Ground state of 14 particles with the image-screened repulsion 1/r − 1/√(r² + 1) in a 2D harmonic trap

14 identical classical particles move in 2 dimensions, each with the energy U = ρ²/2 at distance ρ from the centre. Each of the 91 pairs adds v = 1/r − 1/√(r² + 1), with r the straight-line distance. Enclose the lowest energy E₀ over all configurations.

Bounds are rounded outwards (lower ones down, upper ones up). Gaps come from the printed bounds.

The tangent in r² at r = 1.71 gives v ≥ 0.18429 − 0.035674r² (rounded outwards). As Σ_pairs r² ≤ 14 Σρ², each particle is left with U − 0.499436ρ² ≥ 0, and E₀ ≥ 16.77. A regular 14-gon at ρ = 1.46 has the distances 0.65, 1.267, 1.821, 2.283, 2.631, 2.847, 2.92. Unrounded, they give v = 0.700, 0.170, 0.0678, 0.0368, 0.0248, 0.0199, 0.0185, with U = 1.0658, so E₀ ≤ 29.33.

The best of 600 numerical descents (2 mirror lines), with its particles grouped by ρ, and with distances and energies from the unrounded positions:
particles | ρ | azimuths φ (°) | nearest r | ΣU | Σv within
4 | 0.62 to 0.65 | 36 126 216 306 | 0.898 | 0.8072 | 1.8154
10 | 1.47 to 1.65 | 0 36 72 108 144 180 216 252 288 324 | 0.95 to 0.98 | 12.2746 | 4.2774
Pairs between rows add 5.1372. The total, verified and rounded up, gives E₀ ≤ 24.312.

Let K(x, x′) = Σ_m K_m(ρ, ρ′) cos m(φ − φ′). If each K_m is a positive semidefinite form in a few functions of ρ, then Σ_ij K, with i = j included, is a sum of squares. Subtracting it and sharing the one-body terms among the pairs gives E₀ ≥ 91 min [v − 2K(x, x′) + W(x) + W(x′)] with W = [U − K(x, x)]/13. With functions adapted to the trial configuration above, a semidefinite program picks K at sampled positions, and the minimum is then bounded rigorously on small cells, and far out by the growth of U. Its dual, the relaxed optimum, is a pair distribution that no configuration need have. The table gives its (uncertified) particle count and mean ρ in zones cut midway between the rows above. Gaps are relative to 14a|v′(a)| = 9.89, with a = 0.952 the median nearest distance.
functions for m = 0, 1, … | relaxed optimum | lower bound | gap | seconds
3 1 1 1 | 10.91 at 0.88, 3.09 at 1.86 | 19.18 | 52% | 5.9
4 2 2 1 1 1 | 2.17 at 0.31, 11.83 at 1.38 | 22.52 | 18% | 5.7
5 3 3 2 2 2 1 1 1 | 4.85 at 0.7, 9.15 at 1.58 | 23.951 | 3.7% | 6.4
7 5 5 4 4 3 3 2 2 1 1 1 | 4.49 at 0.68, 9.51 at 1.59 | 24.273 | 0.39% | 9.6
9 7 7 6 6 5 5 4 4 3 3 3 2 2 1 1 1 | 4.42 at 0.67, 9.58 at 1.59 | 24.284 | 0.28% | 20

A harmonic costs nothing on a thin ring where its own sum vanishes. On the trial's largest row, the unrounded angles give Σ_ij cos m(φ − φ′) = 0, 0.0006, 0, 0.01, 0, 0.03, 0, 0.01, 0, 99.8, 0, 0.03, 0, 0.17 for m = 1 to 14. Of the best kernel's gap of 0.028 (with shares from unrounded values), 47% is the trial's Σ_ij K, led by m = 0 (40%). Passing from sampled positions to whole cells loses 17%, and the rest is pairs above the minimum.

The number n of particles with ρ < 1.0625 is 4 in the trial and 4.42 in the best kernel's relaxed optimum. Once n is fixed, pairs with two, one or no particles there can have separate minima. For n = 4 a new kernel gives 6 × 0.255225 + 40 × 0.266636 + 45 × 0.268931 ≥ 24.298. One more kernel is made for n = 0 to 3 together and one for n = 5 to 14 together (52 s in all), and each n takes the best bound from any kernel, the earlier ones included:
n | E, at least
0 to 1 | 24.533
2 | 24.467
3 | 24.381
4 | 24.298
5 | 24.305
6 | 24.362
7 to 14 | 24.416
Bounds above 24.312 rule out all but n = 4 and 5 for a ground state. In all, 24.298 ≤ E₀ ≤ 24.312, a gap of 0.14% against the tangent's 76%.